The one-dimensional soft-Coulomb model of H₂

Two electrons on a continuous line repel by w(r) = 1/√(r² + 1), in atomic units. Fixed nuclei of charges 1 and 1 at x = −0.5 and 0.5 attract each with v(x) = −1/√((x + 0.5)² + 1) − 1/√((x − 0.5)² + 1). E is the lowest singlet, and E′ the lowest triplet. Nuclear repulsion is not included.

Bounds, including those on v, orbital energies and Onsager's cost, are rounded outwards (lower ones down, upper ones up). Gaps and the percentage recovered come from the printed numbers.

Cutting the line at ±12 with Neumann conditions can only lower E, and v ≥ −0.167 outside. With one or two electrons out there, their repulsion dropped and the rest bounded as below, the energy is at least −1.411 − 0.167 = −1.578 or −2 × 0.167 = −0.334. So a lower bound for |x| < 12 holds on the whole line, up to −1.578.

At the nuclei, v(0.5) = −1/√2 − 1 = −1.707. Inside the cuts, orbitals 1 to 7 have energies of at least −1.411, −0.794, −0.470, −0.311, −0.223, −0.175, −0.118. Dropping w gives E ≥ −2 × 1.411 = −2.822.

Onsager: w is positive definite, so the two electrons with countercharges 0.8 and 0.8 at −0.5 and 0.5 have energy ≥ 0, self-terms included. In place of their repulsion, v becomes −0.2/√((x + 0.5)² + 1) − 0.2/√((x − 0.5)² + 1), at a cost of ½(2 + 0.8² + 0.8²)w(0) + 0.64w(1) ≤ 2.093. The new levels inside the cuts give E ≥ −2 × 0.219 − 2.093 = −2.531, recovering 41% of w's effect (about 0.702).

A preliminary trial state gives E ≤ −2.11. Bazley's inequality w ≥ P[P(w + c)⁻¹P]⁻¹P − c holds for any projection P and shift c > 0. If P keeps the orbital products with energy under the cutoff −2.11 + c, all others stay at or above −2.11, and a finite matrix gives the bound. For the orbitals (1,1) alone, ⟨w⟩ ≈ 0.739 would become 1/1.008 − 0.3 ≈ 0.692 at c = 0.3. The cutoff −1.81 keeps (1,1), (1,2) and (1,3), where 1/(w + 0.3) ≈ [[1.008, 0, −0.136], [0, 1.112, 0], [−0.136, 0, 1.555]]. From unrounded entries and orbital energies, H becomes [[−2.1183, 0, 0.0876], [0, −1.6052, 0], [0.0876, 0, −1.5292]], which gives −2.132. The best trial state's main configurations in the first eight orbitals have these uncertified weights.
orbitals | energy | in that matrix's lowest state | in the best trial state (hard-wall orbitals)
(1,1) | −2 × 1.411 = −2.822 | 0.9793 | 0.9589
(1,3) | −1.411 − 0.470 = −1.881 | 0.0207 | 0.0242
(2,2) | −2 × 0.794 = −1.588 | left out | 0.0118
(1,5) | −1.411 − 0.223 = −1.634 | left out | 0.0018
(1,7) | −1.411 − 0.118 = −1.529 | left out | 0.0009
(2,4) | −0.794 − 0.311 = −1.105 | left out | 0.0006
all others | – | under 0.0005 | 0.0018

Rayleigh–Ritz with walls at ±12 gives upper bounds, and gaps are relative to w's effect, 0.702.
c | cutoff | Neumann states | lower | upper | gap | time
0.3 | −1.81 | 3 | −2.132 | −2.099 | 4.7% | 20 ms
0.7 | −1.41 | 9 | −2.1233 | −2.1158 | 1.1% | 20 ms
1.5 | −0.61 | 26 | −2.1209 | −2.1186 | 0.33% | 30 ms
3 | 0.89 | 101 | −2.12024 | −2.11982 | 0.060% | 40 ms
10 | 7.89 | 437 | −2.1201208 | −2.1201137 | 0.0010% | 0.17 s
So −2.1201208 ≤ E ≤ −2.1201137. The trial state has ⟨w⟩ ≈ 0.656 and largest natural occupations 1.972, 0.026, 0.002, under 0.001, with 1.00 and 1.00 electrons nearest to x = −0.5 and 0.5.

The same method encloses the other state.
state | bound without w (inside the cuts) | main orbitals and weight | lower | upper | minus E
lowest triplet | −2.205 | (1,2), 95% | −1.7752442 | −1.7752386 | [0.3448695, 0.3448822]

Moving the two nuclei gives:
distance | nuclear repulsion | that plus E | E′ − E
0.5 | w(0.5) = 0.8944 | [−1.31148, −1.31147] | [0.40117, 0.40119]
1 | w(1) = 0.70710678 | [−1.4130141, −1.4130069] | [0.3448695, 0.3448822]
1.5 | w(1.5) = 0.5547 | [−1.45160, −1.45158] | [0.26930, 0.26933]
2.5 | w(2.5) = 0.3714 | [−1.41346, −1.41345] | [0.12432, 0.12434]
So along this path the total has a local minimum between 1 and 2.5.